A sum of squares for the Majorana–Hubbard model on the complete bipartite graph of 2 + 4 sites

The γᵢ are Hermitian, with γᵢγⱼ + γⱼγᵢ = 2δᵢⱼ, and act on 8 states, of both fermion parities. A string is a Hermitian product such as iγ₁γ₂, and squares to 1. Enclose the lowest eigenvalue E₀ of
  (a) H = 3iγ₁γ₃ + 3iγ₁γ₄ + 3iγ₁γ₅ + 3iγ₁γ₆ + 3iγ₂γ₃ + 3iγ₂γ₄ + 3iγ₂γ₅ + 3iγ₂γ₆ + 3γ₁γ₂γ₃γ₄ + 2γ₁γ₂γ₃γ₅ + 3γ₁γ₂γ₃γ₆ + 3γ₁γ₂γ₄γ₅ + 2γ₁γ₂γ₄γ₆ + 3γ₁γ₂γ₅γ₆
  (b) H = 2iγ₁γ₃ + 2iγ₁γ₄ + 2iγ₁γ₅ + 2iγ₁γ₆ + 2iγ₂γ₃ + 2iγ₂γ₄ + 2iγ₂γ₅ + 2iγ₂γ₆ + 3γ₁γ₂γ₃γ₄ + 3γ₁γ₂γ₃γ₅ + 3γ₁γ₂γ₃γ₆ + 3γ₁γ₂γ₄γ₅ + 3γ₁γ₂γ₄γ₆ + 3γ₁γ₂γ₅γ₆

Bounds are rounded outwards (lower ones down, upper ones up). Unless stated otherwise, percentages come from the rounded numbers as printed.

(a) Giving each term its own lowest eigenvalue, E₀ ≥ −40. The aim is to write the energy as a constant plus squares A†A, whose means cannot be negative. H is unchanged by the site permutation (1 2)(3 6)(4 5). Average the ground state over the group that this generates, and write ≃ between operators that then have equal means. Then H ≃ 6iγ₁γ₃ + 6iγ₁γ₄ + 6iγ₁γ₅ + 6iγ₁γ₆ + 6γ₁γ₂γ₃γ₄ + 4γ₁γ₂γ₃γ₅ + 3γ₁γ₂γ₃γ₆ + 3γ₁γ₂γ₄γ₅. Take
  A₁ = 2γ₂ − 10iγ₄ + 3iγ₅ + 2iγ₆ + 4γ₁γ₃γ₄ − 2γ₂γ₃γ₄ + γ₂γ₃γ₅ − 9γ₁γ₄γ₅ − 3γ₂γ₄γ₅ − γ₁γ₃γ₆ + 6γ₂γ₃γ₆ − 12γ₁γ₄γ₆ − 5γ₂γ₄γ₆ − 2γ₂γ₅γ₆
    A₁†A₁ = 438 − 2iγ₂γ₄ + 80iγ₂γ₅ + 96iγ₂γ₆ + 156γ₁γ₂γ₃γ₄ + 92γ₁γ₂γ₄γ₅ + 92γ₁γ₂γ₃γ₆ + 56γ₁γ₂γ₄γ₆ + 84iγ₁γ₃ − 70iγ₂γ₃ + 180iγ₁γ₅ + 240iγ₁γ₆ + 102iγ₁γ₄ + 64γ₁γ₂γ₃γ₅ + 20γ₁γ₂γ₅γ₆ ≃ 438 + 178iγ₁γ₅ + 182iγ₁γ₄ + 180iγ₁γ₃ + 176γ₁γ₂γ₃γ₄ + 92γ₁γ₂γ₄γ₅ + 92γ₁γ₂γ₃γ₆ + 120γ₁γ₂γ₃γ₅ + 170iγ₁γ₆
Let W = A₁†A₁, and compare it with the energy term by term:
operator | coefficient in W | in 30H
iγ₁γ₃ | 180 | 180
iγ₁γ₄ | 182 | 180
iγ₁γ₅ | 178 | 180
iγ₁γ₆ | 170 | 180
γ₁γ₂γ₃γ₄ | 176 | 180
γ₁γ₂γ₃γ₅ | 120 | 120
γ₁γ₂γ₃γ₆ | 92 | 90
γ₁γ₂γ₄γ₅ | 92 | 90
1 | 438 | 0
So 30H ≃ W − 438 − 2iγ₁γ₄ + 2iγ₁γ₅ + 10iγ₁γ₆ + 4γ₁γ₂γ₃γ₄ − 2γ₁γ₂γ₃γ₆ − 2γ₁γ₂γ₄γ₅. As ⟨W⟩ ≥ 0 and no string's mean exceeds 1 in size, E₀ ≥ (−438 − 2 − 2 − 10 − 4 − 2 − 2)/30 = −46/3 ≥ −15.3334.

For an upper bound, start from the uniform mixture with γ₁γ₂γ₄γ₅ = γ₁γ₂γ₃γ₆ = −1. With c = cos θ and s = sin θ, U = exp(iθG/2) has U†PU = cP + i·sPG if P anticommutes with G. Apply U in turn for
  G = γ₂γ₄γ₅γ₆, c₁ = 3/5, s₁ = 4/5
  G = iγ₃γ₅, c₂ = 21/29, s₂ = 20/29
  G = γ₁γ₃γ₄γ₆, c₃ = 4/5, s₃ = 3/5
  G = γ₁γ₃γ₅γ₆, c₄ = 12/13, s₄ = −5/13
Only products of the fixed strings have nonzero means in the starting state, so ⟨iγ₁γ₃⟩ = 0, ⟨iγ₁γ₄⟩ = c₁c₃s₄ = −12/65, ⟨iγ₁γ₅⟩ = −c₁s₃ = −9/25, ⟨iγ₁γ₆⟩ = −s₁ = −4/5, ⟨iγ₂γ₃⟩ = −s₁c₂c₃c₄ + s₂s₄ = −6532/9425, ⟨iγ₂γ₄⟩ = −c₂s₃ = −63/145, ⟨iγ₂γ₅⟩ = −s₁s₂c₄ − c₂c₃s₄ = −108/377, ⟨iγ₂γ₆⟩ = c₁s₂s₃c₄ = 432/1885, ⟨γ₁γ₂γ₃γ₄⟩ = −c₁s₂c₃ = −48/145, ⟨γ₁γ₂γ₃γ₅⟩ = c₁s₂s₃s₄ = −36/377, ⟨γ₁γ₂γ₃γ₆⟩ = −c₂c₃c₄ + s₁s₂s₄ = −1408/1885, ⟨γ₁γ₂γ₄γ₅⟩ = −c₁c₂ = −63/145, ⟨γ₁γ₂γ₄γ₆⟩ = −s₁c₂s₃ = −252/725, ⟨γ₁γ₂γ₅γ₆⟩ = −s₂c₄ − s₁c₂c₃s₄ = −864/1885. This gives ⟨H⟩ = 3·(−12/65) + 3·(−9/25) + 3·(−4/5) + 3·(−6532/9425) + 3·(−63/145) + 3·(−108/377) + 3·(432/1885) + 3·(−48/145) + 2·(−36/377) + 3·(−1408/1885) + 3·(−63/145) + 2·(−252/725) + 3·(−864/1885) ≤ −14.3869.

Hence −15.3334 ≤ E₀ ≤ −14.3869, a gap of 6.6% of the trial energy's depth below the spectrum's mean (at 0). Numerically (uncertified) E₀ ≈ −14.7932, so the lower bound has 57% of the slack.

(b) Term by term, E₀ ≥ −34. Average as before. Then H ≃ 4iγ₁γ₃ + 4iγ₁γ₄ + 4iγ₁γ₅ + 4iγ₁γ₆ + 6γ₁γ₂γ₃γ₄ + 6γ₁γ₂γ₃γ₅ + 3γ₁γ₂γ₃γ₆ + 3γ₁γ₂γ₄γ₅. Take
  A₁ = 5γ₂ + 8iγ₄ − 8γ₂γ₃γ₄ + 3γ₁γ₃γ₅ + 3γ₂γ₄γ₅ − 2γ₂γ₄γ₆
    A₁†A₁ = 175 + 80iγ₂γ₄ − 30γ₁γ₂γ₃γ₅ + 128iγ₂γ₃ + 48iγ₂γ₅ − 32iγ₂γ₆ + 48γ₁γ₂γ₄γ₅ + 18γ₁γ₂γ₃γ₄ ≃ 175 + 80iγ₁γ₅ − 30γ₁γ₂γ₃γ₅ + 128iγ₁γ₆ + 48iγ₁γ₄ − 32iγ₁γ₃ + 48γ₁γ₂γ₄γ₅ + 18γ₁γ₂γ₃γ₄
  A₂ = 11γ₁ + 9γ₂ + 4iγ₄ + 4iγ₅ + 4iγ₆ − 2γ₁γ₃γ₄ − 8γ₁γ₃γ₅ + 3γ₂γ₃γ₅ − 6γ₁γ₄γ₅ + 9γ₂γ₅γ₆
    A₂†A₂ = 444 + 136iγ₁γ₄ + 40iγ₁γ₅ + 88iγ₁γ₆ + 210γ₁γ₂γ₃γ₅ + 198γ₁γ₂γ₅γ₆ + 72iγ₂γ₄ + 144iγ₂γ₆ + 72γ₁γ₂γ₃γ₄ + 96γ₁γ₂γ₄γ₅ + 80iγ₁γ₃ − 24iγ₂γ₃ + 144γ₁γ₂γ₃γ₆ + 108γ₁γ₂γ₄γ₆ ≃ 444 + 136iγ₁γ₄ + 112iγ₁γ₅ + 64iγ₁γ₆ + 318γ₁γ₂γ₃γ₅ + 270γ₁γ₂γ₃γ₄ + 224iγ₁γ₃ + 96γ₁γ₂γ₄γ₅ + 144γ₁γ₂γ₃γ₆
Let W = A₁†A₁ + A₂†A₂:
operator | in W | in 48H
iγ₁γ₃ | −32 + 224 = 192 | 192
iγ₁γ₄ | 48 + 136 = 184 | 192
iγ₁γ₅ | 80 + 112 = 192 | 192
iγ₁γ₆ | 128 + 64 = 192 | 192
γ₁γ₂γ₃γ₄ | 18 + 270 = 288 | 288
γ₁γ₂γ₃γ₅ | −30 + 318 = 288 | 288
γ₁γ₂γ₃γ₆ | 144 | 144
γ₁γ₂γ₄γ₅ | 48 + 96 = 144 | 144
1 | 175 + 444 = 619 | 0
So 48H ≃ W − 619 + 8iγ₁γ₄. Thus E₀ ≥ (−619 − 8)/48 = −209/16 = −13.0625.

For an upper bound, start from the uniform mixture with iγ₂γ₄ = iγ₁γ₆ = −1. Apply U in turn for
  G = iγ₃γ₄, c₁ = 21/29, s₁ = −20/29
  G = iγ₅γ₆, c₂ = 21/29, s₂ = −20/29
  G = iγ₄γ₆, c₃ = 15/17, s₃ = −8/17
Then ⟨iγ₁γ₃⟩ = ⟨iγ₂γ₅⟩ = 0, ⟨iγ₁γ₄⟩ = c₂s₃ = −168/493, ⟨iγ₁γ₅⟩ = s₂ = −20/29, ⟨iγ₁γ₆⟩ = −c₂c₃ = −315/493, ⟨iγ₂γ₃⟩ = s₁ = −20/29, ⟨iγ₂γ₄⟩ = −c₁c₃ = −315/493, ⟨iγ₂γ₆⟩ = −c₁s₃ = 168/493, ⟨γ₁γ₂γ₃γ₄⟩ = −s₁c₂s₃ = −3360/14297, ⟨γ₁γ₂γ₃γ₅⟩ = −s₁s₂ = −400/841, ⟨γ₁γ₂γ₃γ₆⟩ = s₁c₂c₃ = −6300/14297, ⟨γ₁γ₂γ₄γ₅⟩ = c₁s₂c₃ = −6300/14297, ⟨γ₁γ₂γ₄γ₆⟩ = −c₁c₂ = −441/841, ⟨γ₁γ₂γ₅γ₆⟩ = −c₁s₂s₃ = −3360/14297. This gives ⟨H⟩ = 2·(−168/493) + 2·(−20/29) + 2·(−315/493) + 2·(−20/29) + 2·(−315/493) + 2·(168/493) + 3·(−3360/14297) + 3·(−400/841) + 3·(−6300/14297) + 3·(−6300/14297) + 3·(−441/841) + 3·(−3360/14297) ≤ −12.3683.

Hence −13.0625 ≤ E₀ ≤ −12.3683, a gap of 5.6% of the trial energy's depth below the spectrum's mean (at 0). Numerically E₀ ≈ −12.8062, so the upper bound has 63% of the slack. Of the unrounded lower bound's slack in the ground state, in shares rounded to add up, the squares in turn hold 36%, 16%, and the leftover terms 48%.